Three proposed lower bounds for masses 3/2, 1 and 4 and charges −1, −1/2 and 3/2

In the 3D continuum (ħ = 1), three particles with masses 3/2, 1 and 4 and charges −1, −1/2 and 3/2 have
H = p₁²/3 + p₂²/2 + p₃²/8 + 1/(2r₁₂) − 3/(2r₁₃) − 3/(4r₂₃).
E is the bottom of the spectrum at zero total momentum.
Test these claims.
(a) With reduced masses 12/11 and 0.8, the cross term p₁·p₂ vanishes for s orbitals and the repulsion is positive, so E ≥ −27/22 − 0.225.
(b) Particle 1 has at least −27/22, and screens particle 2's attraction from 3/4 to 1/4, so E ≥ −27/22 − 0.8·(1/4)²/2.
(c) p₃² = (p₁ + p₂)² ≤ 2p₁² + 2p₂² decouples the particles, with masses 6/7 and 2/3. Dropping the repulsion, E ≥ −(6/7)·(3/2)²/2 − (2/3)·(3/4)²/2.

Final and intermediate bounds are rounded outwards (lower ones down, upper ones up) unless marked otherwise, with their coefficients rounded in the safe direction and the masses around a fixed centre up. The gap comes from the printed bounds.

1. A trial state. Any state's mean energy bounds E from above. Put r₁₂ = x + y, r₁₃ = x + z, r₂₃ = y + z, with volume r₁₂r₁₃r₂₃ dx dy dz. For the weight exp(−αx − βy − γz), let Π = αβγ. In units of 1/Π³, the overlap (the integral of 1) is 2(α + β + γ)(αβ + αγ + βγ) − 4Π, and the integral of 1/r₁₂ is 2α²β² + (α + β + γ)Π. By parts, ψ = e^(−F) has ⟨p²⟩ = ⟨∇²F⟩/2. Take ψ = exp(−7r₁₃/2 − r₂₃/2).
ψ² has (α, β, γ) = (7, 1, 8), Π = 56 and overlap 2·16·71 − 4·56 = 2048. 1/r₁₂ gives 2·7² + 896 = 994, 1/r₁₃ gives 2·56² + 896 = 7168 and 1/r₂₃ gives 2·8² + 896 = 1024.
Then p₁² gives (7/2)·7168 = 25088, p₂² gives (1/2)·1024 = 512 and p₃² gives (7/2)·7168 + (1/2)·1024 = 25600. The kinetic energy is (1/3)·25088 + (1/2)·512 + (1/8)·25600 = 35456/3 and the net attraction is −(1/2)·994 + (3/2)·7168 + (3/4)·1024 = 11023.
Multiplying the exponents by λ gives ⟨H⟩ ≤ 5.77084λ² − 5.38232λ. At λ ≈ 0.4663, E ≤ −5.38232²/(4·5.77084) ≤ −1.2549.

2. A bound that holds. Since p₃² = (p₁ + p₂)² = 0.57p₁² − 57p₂²/43 + (100/43)(0.43p₁ + p₂)², the kinetic energy is at least that of masses 1.24 and 1.50 around a fixed centre. Without 1/(2r₁₂) the ground state is exp(−1.86r₁₃ − 9r₂₃/8), at −1.395 − 27/64 = −1.816875, and the next level is 81/256 higher. The bare ground state has ⟨r₁₂⟩ = 3/3.72 + 3/(9/4) − (3·1.86² + 7·1.86·(9/8) + 3·(9/8)²)/(2·2.985³) ≤ 1.598, so by Cauchy–Schwarz 1/(2r₁₂) is at least (1/2)/1.598 times its projector. That lifts this one state and leaves the next level where it is.
E ≥ −1.816875 + min((1/2)/1.598, 81/256) ≥ −1.5040.

3. The claims.
(a) comes to about −1.4523, which the bounds here don't decide. The argument fails. The term (1/4)p₁·p₂ takes both signs, and a correlated state can make it negative.
(b) comes to −1.2523 (rounded down), and is false: the trial state lies at least 0.0026 below it. By Newton's theorem 1/(2r₂₃) is the most that a spherical cloud can repel, so this is an upper bound.
(c) comes to −1.1518 (rounded down), and is false: the trial state lies at least 0.1031 below it. That raises the kinetic energy, where a lower bound has to lower it.

Result: −1.5040 ≤ E ≤ −1.2549. The gap is 19.9% of the trial state's total binding, 1.2549.